Replacing the long-range repulsion in 1,4-dihydropyrazine by a short-range lower bound

The molecule is C₄H₆N₂, with the SMILES C1=CNC=CN1. Its six heavy atoms, numbered in that order, have one π orbital each, and the six bonds are 1–2–3–4–5–6 and 1–6. The Hamiltonian is H = −t Σ hᵢⱼ + Σ εᵢnᵢ + U Σ nᵢ↑nᵢ↓ + Σ Vᵢⱼ(nᵢ − zᵢ)(nⱼ − zⱼ), where hᵢⱼ = Σσ (c†ᵢσ cⱼσ + h.c.) hops along a bond. Here t = 2.4 eV and U = 11.26 eV. The site energy εᵢ is −10 eV on nitrogens 3 and 6, and 0 elsewhere. The core charge zᵢ is 2 on atoms 3 and 6, and 1 elsewhere. The geometry is idealized as flat, with bonds of 1.4 Å and regular rings. The last sum has each pair of atoms once. At r Å apart, Vᵢⱼ is Ohno's form U/√(1 + (Ur/14.4)²) rounded to 0.01 eV, which at the shortest distances gives 7.59 eV at 1.40 Å, 5.25 eV at 2.425 Å and 4.68 eV at 2.80 Å.

E₀ is the lowest energy of this finite Pariser–Parr–Pople model with eight π electrons. How much of the repulsion can a short-range model keep, while staying below it as an operator?

Bounds are rounded outwards (lower ones down, upper ones up), and the uniform repulsion W is rounded down. Errors come from the printed numbers.

Up to one-body terms the repulsion is ½Σᵢⱼ Vᵢⱼnᵢnⱼ, with Vᵢᵢ = U. Its rows for inequivalent atoms are:
atom 1: 11.26, 7.59, 5.25, 4.68, 5.25, 7.59
atom 3: 5.25, 7.59, 11.26, 7.59, 5.25, 4.68

Put xᵢ = nᵢ − ρᵢ, with ρ = (1.12, 1.12, 1.76, 1.12, 1.12, 1.76) rounded from the symmetry-averaged density of H's numerical ground state, so that Σxᵢ = 0; all eigenvalues below are on such neutral vectors. If V − W is positive semidefinite on them, dropping ½x·(V − W)x can only lower the energy. This is Onsager's argument, and it leaves the repulsion W and a one-body potential. The simpler model's ground state, tried in the full H, also gives an upper bound. A uniform on-site W can be as large as V's least eigenvalue, 1.900 eV, whose charge pattern is (0.41, −0.41, 0.41, −0.41, 0.41, −0.41). With W = 1.9 eV, the dropped term's mean in H's numerical ground state is spread over V's eigenvectors as follows.

eigenvalue v | ⟨x²⟩ along it | ½(v − 1.9)⟨x²⟩
1.900 | 0.5500 | 0.000
3.100 (2 modes together) | 0.8805 | 0.528
8.920 (2 modes together) | 0.3600 | 1.264

A small semidefinite program then chooses, for each of two ranges, a W that is positive semidefinite on neutral vectors and makes that mean nearly least, and V − W ⪰ 0 is checked exactly after rounding. The table has one entry of each symmetry class where some W isn't 0.

atom or pair | V | W on-site | W up to one bond
1 | 11.26 | 2.46 | 6.01
3 | 11.26 | 0.39 | 6.01
1–2 | 7.59 | 0 | 2.91
1–6 | 7.59 | 0 | 2.91

Each interacting model's energy is certified by Cholesky factorization in every spin sector, in about 0.01 s. The best determinant found, which breaks spin symmetry with |n↑ − n↓| up to 0.42, gives −27.241 eV, which is 0.672 eV above the last row's upper bound. Errors are measured from that bound, as shares of this correlation energy.

W | largest eigenvalue of V − W | dropped term's mean in H's state | Σ⟨nᵢ↑nᵢ↓⟩ in the simpler model | E₀ ≥ | E₀ ≤ | lower bound's error
none (Hartree) | 8.92 | 3.493 | 2.76 | −32.439 | −24.264 | 674%
uniform on-site | 7.02 | 1.792 | 2.60 | −30.026 | −27.474 | 314%
on-site | 7.96 | 1.702 | 2.43 | −30.083 | −26.713 | 323%
up to one bond | 1.71 | 0.470 | 2.53 | −28.413 | −27.880 | 74%
all of V | 0.00 | 0.000 | 2.50 | −27.914 | −27.913 | –

Cutting V off in the fluctuations x, while keeping the one-body potential, isn't safe. Taking U alone or U and the bonds' Vᵢⱼ as W leaves least eigenvalues of −9.36 and −9.93 eV in V − W, and gives energies of about −23.066 and −27.980 eV, the first of which is above E₀.